Exact dimer ground states of a spin-½ chain with one dimer per cell

Each cell n ∈ ℤ has spins aₙ and bₙ of length ½ (ħ = 1), in that order. With Tₙ = aₙ + bₙ,

H = D + λV, D = Σₙ 0.5 Tₙ², V = Σₙ [aₙ·Tₙ₊₁ + 2 bₙ·Tₙ₊₁ + bₙ₊₂·Tₙ].

Singlets on these dimers have energy 0. Bracket the range −λ₋ ≤ λ ≤ λ₊ in which no state is lower.

Bounds are rounded outwards (lower ones down, upper ones up). Percentages come from the printed bounds.

If C is a spin, or a sum of spins, outside a dimer of total spin T, and has length at most ℓ, then −r T²/2 ≤ C·T ≤ ℓ T²/2, with r = 1 for ℓ = ½ and ℓ + 1 otherwise, the triplet being the worst case. H ≥ 0 as long as each dimer's term in D pays for its terms in λV.

For λ > 0, the terms of V, grouped by dimer, obey (aₙ₋₁ + bₙ₋₁ + bₙ₊₂)·Tₙ + bₙ₋₁·Tₙ ≥ −(5/2 + 1) Tₙ²/2, so λ₊ ≥ 2/7. H is also the sum of the translates of

0.06 T₁² + 0.26 T₂² + 0.11 T₃² + 0.07 T₄² + λ[0.2 a₁·T₂ + 0.64 a₂·T₃ + 0.16 a₃·T₄ + 0.62 b₁·T₂ + 0.7 b₂·T₃ + 0.68 b₃·T₄ + 0.54 b₃·T₁ + 0.46 b₄·T₂],

which on a₁…b₄ first turns negative at |λ| = 0.4138 for total spin 0, 0.4128 for 1, 0.4451 for 2 and 3.3744 for 3 (and no sooner for any other), so λ₊ ≥ 0.412.

Any state with ⟨λV⟩ < 0 wins once |λ| > ⟨D⟩/|⟨V⟩|. Trial states that gained little or nothing are left out. As a product state that repeats every cell, couple b₁ with a₂ to a singlet, so that ⟨b₁·a₂⟩ = −3/4. Per cell this has ⟨D⟩ = 3/4 and ⟨V⟩ = −3/2, so λ₊ ≤ 1/2. The best state of a finite run, with singlets elsewhere, gives λ₊ ≤ 0.4926 on a₁…b₆ (total spin 0). Matrix-product states of bond dimension χ give λ₊ ≤ 0.9015/1.9065 ≤ 0.4729 (χ = 4), 0.8620/1.8608 ≤ 0.4633 (χ = 8), 0.8465/1.8573 ≤ 0.4558 (χ = 16) and 0.8440/1.8567 ≤ 0.4546 (χ = 32). The shares printed above for a₁…b₄ are rounded, so its optimized bound below is higher. Sharing each term among its copies in a cluster, equally or optimally, gives these lower bounds on λ₊:

best cluster tried of each length | equal shares | optimized | short of 0.4546 by | time
a₁…b₃ | 0.317 | 0.333 | 27% | 0.03 s
b₁…b₄ | 0.303 | 0.374 | 18% | 0.04 s
a₁…b₄ | 0.353 | 0.413 | 9.2% | 0.07 s
b₁…b₅ | 0.343 | 0.415 | 8.7% | 0.1 s
a₁…b₅ | 0.372 | 0.430 | 5.4% | 0.2 s
b₁…b₆ | 0.363 | 0.431 | 5.2% | 0.9 s
a₁…b₆ | 0.386 | 0.435 | 4.3% | 5 s

So 0.435 ≤ λ₊ ≤ 0.4546. The lower bound comes from the row a₁…b₆, and the upper from the state with χ = 32, by separate certificates that are not printed.

For λ < 0, the terms of −V, grouped by dimer, obey −(aₙ₋₁ + bₙ₋₁ + bₙ₊₂)·Tₙ − bₙ₋₁·Tₙ ≥ −(3/2 + 1/2) Tₙ²/2, so λ₋ ≥ 1/2.

As a product state that repeats every cell, point a₁, b₁ up. Per cell this has ⟨D⟩ = 1 and ⟨V⟩ = 2, so λ₋ ≤ 1/2. So λ₋ = 1/2 exactly.